Temple and Lehmann bounds for a power-law potential in the s wave

In the continuum in three dimensions, H = −∇² + V(r) (ħ = 1, mass ½), with V(r) = r^(7/2). Bound the lowest level E with ℓ = 0, using N-term polynomials in r times r e^(−1.75r) or in r² times r e^(−0.8r²) as reduced radial functions. Errors are relative to the kinetic energy.

Bounds are rounded outwards (lower ones down, upper ones up), and Temple's parameter ρ is rounded down. Errors and the gap come from the printed numbers.

Temple's bound, E ≥ ⟨H⟩ − σ²/(ρ − ⟨H⟩) with σ² = ⟨H²⟩ − ⟨H⟩², follows from (H − E)(H − ρ) ≥ 0. It needs a ρ above ⟨H⟩ and no higher than the rest of this sector's spectrum. Interval arithmetic shows V ≥ −2.554 + 2.9584r². That harmonic potential, a constant plus b²r² with b = 1.72, adds b(4n + 3) to that constant for n nodes. It therefore has its second level at −2.554 + 1.72·7 ≈ 9.486, so take ρ = 9.486. For reference, node counting gives 3.63439490 < E < 3.63439491, with a kinetic energy near 2.31. The tables give the N-term Ritz upper bound, that state's variance and Temple bound, and Lehmann's lower bound. Brackets give errors from the middle of the node count's interval.

For u = r e^(−1.75r), Hu/u = 3.5/r − 3.0625 + r^(7/2). ⟨1/r⟩ = 7/4 = 1.75 and ⟨r^(7/2)⟩ = 1485√14 √π/5488 ≈ 1.79453, so ⟨H⟩ ≈ 4.85703. The square is 12.25/r² − 21.4375/r + 9.37890625 + 7r^(5/2) − 6.125r^(7/2) + r⁷, so ⟨H²⟩ ≈ 75.031 − 37.516 + 9.379 + 7.994 − 10.992 + 28.200 ≈ 72.10 and σ² ≈ 48.51. Temple subtracts 48.51/4.629 ≈ 10.48.
With u normalized and ru added, the matrices of 1, H and H² are S ≈ [[1, 0.857143], [0.857143, 0.979592]], H ≈ [[4.85703, 4.2077], [4.2077, 8.14151]] and G ≈ [[72.0973, 63.3202], [63.3202, 258.154]]. From the unrounded entries, Ritz's equation is λ² − 23.2187λ + 89.1751 ≈ 0. Lehmann's bound, the best Temple bound in the span, is the root below ρ of det(G − ρH − λ(H − ρS)), here λ² − 67.9467λ − 413.413 ≈ 0.
N | Ritz | its σ² | its Temple bound | Lehmann
1 | 4.86 (53%) | 48.5 | −5.63 (401%) | −5.63 (401%)
2 | 4.86 (53%) | 48.5 | −5.63 (401%) | −5.62 (401%)
3 | 4.03 (17%) | 34.6 | −2.32 (258%) | 1.18 (106%)
4 | 3.768 (5.8%) | 14.8 | 1.17 (107%) | 2.99 (28%)
6 | 3.704 (3.0%) | 19.9 | 0.26 (146%) | 3.19 (19%)
8 | 3.651 (0.72%) | 3.01 | 3.13 (22%) | 3.538 (4.2%)
At N = 8 (50 ms), the Ritz state's innermost 1% of probability carries 67% of σ², and its outermost 1% carries 22%.

For u = r e^(−0.8r²), Hu/u = 4.8 − 2.56r² + r^(7/2). ⟨r²⟩ = 15/16 = 0.9375 and ⟨r^(7/2)⟩ ≈ 1.26374, so ⟨H⟩ ≈ 3.66374. The square is 23.04 − 24.576r² + 9.6r^(7/2) + 6.5536r⁴ − 5.12r^(11/2) + r⁷, so ⟨H²⟩ ≈ 23.0400 − 23.0400 + 12.1319 + 9.6000 − 13.1429 + 5.2269 ≈ 13.8159 and σ² ≈ 0.3929. Temple subtracts 0.3929/5.822 ≈ 0.06749.
Adding r²u gives S ≈ [[1, 0.9375], [0.9375, 1.46484]], H ≈ [[3.66374, 3.31698], [3.31698, 9.39666]] and G ≈ [[13.8159, 11.9124], [11.9124, 82.6956]]. From the unrounded entries, Ritz's equation is λ² − 14.5820λ + 39.9780 ≈ 0. Lehmann's is λ² − 17.6234λ + 50.4964 ≈ 0.
N | Ritz | its σ² | its Temple bound | Lehmann
1 | 3.664 (1.3%) | 0.393 | 3.596 (1.7%) | 3.596 (1.7%)
2 | 3.661 (1.2%) | 0.409 | 3.590 (1.9%) | 3.601 (1.4%)
3 | 3.63572 (0.057%) | 0.0417 | 3.6285 (0.26%) | 3.6296 (0.21%)
4 | 3.634444 (0.0021%) | 0.00155 | 3.63417 (0.0097%) | 3.63419 (0.0089%)
6 | 3.6343968 (0.000082%) | 0.000145 | 3.634372 (0.00099%) | 3.634375 (0.00086%)
8 | 3.63439505 (6.3×10⁻⁶%) | 0.0000107 | 3.6343932 (0.000074%) | 3.6343934 (0.000065%)
At N = 8 (60 ms), the Ritz state's innermost 1% of probability carries 8% of σ², and its outermost 1% carries 62%. The node count's ρ = 10.63 would take Lehmann's bound to 3.63439393 (0.000042%).

With ρ = 9.486, the tables give at best 3.6343934 ≤ E ≤ 3.63439505, a gap of 0.000071%.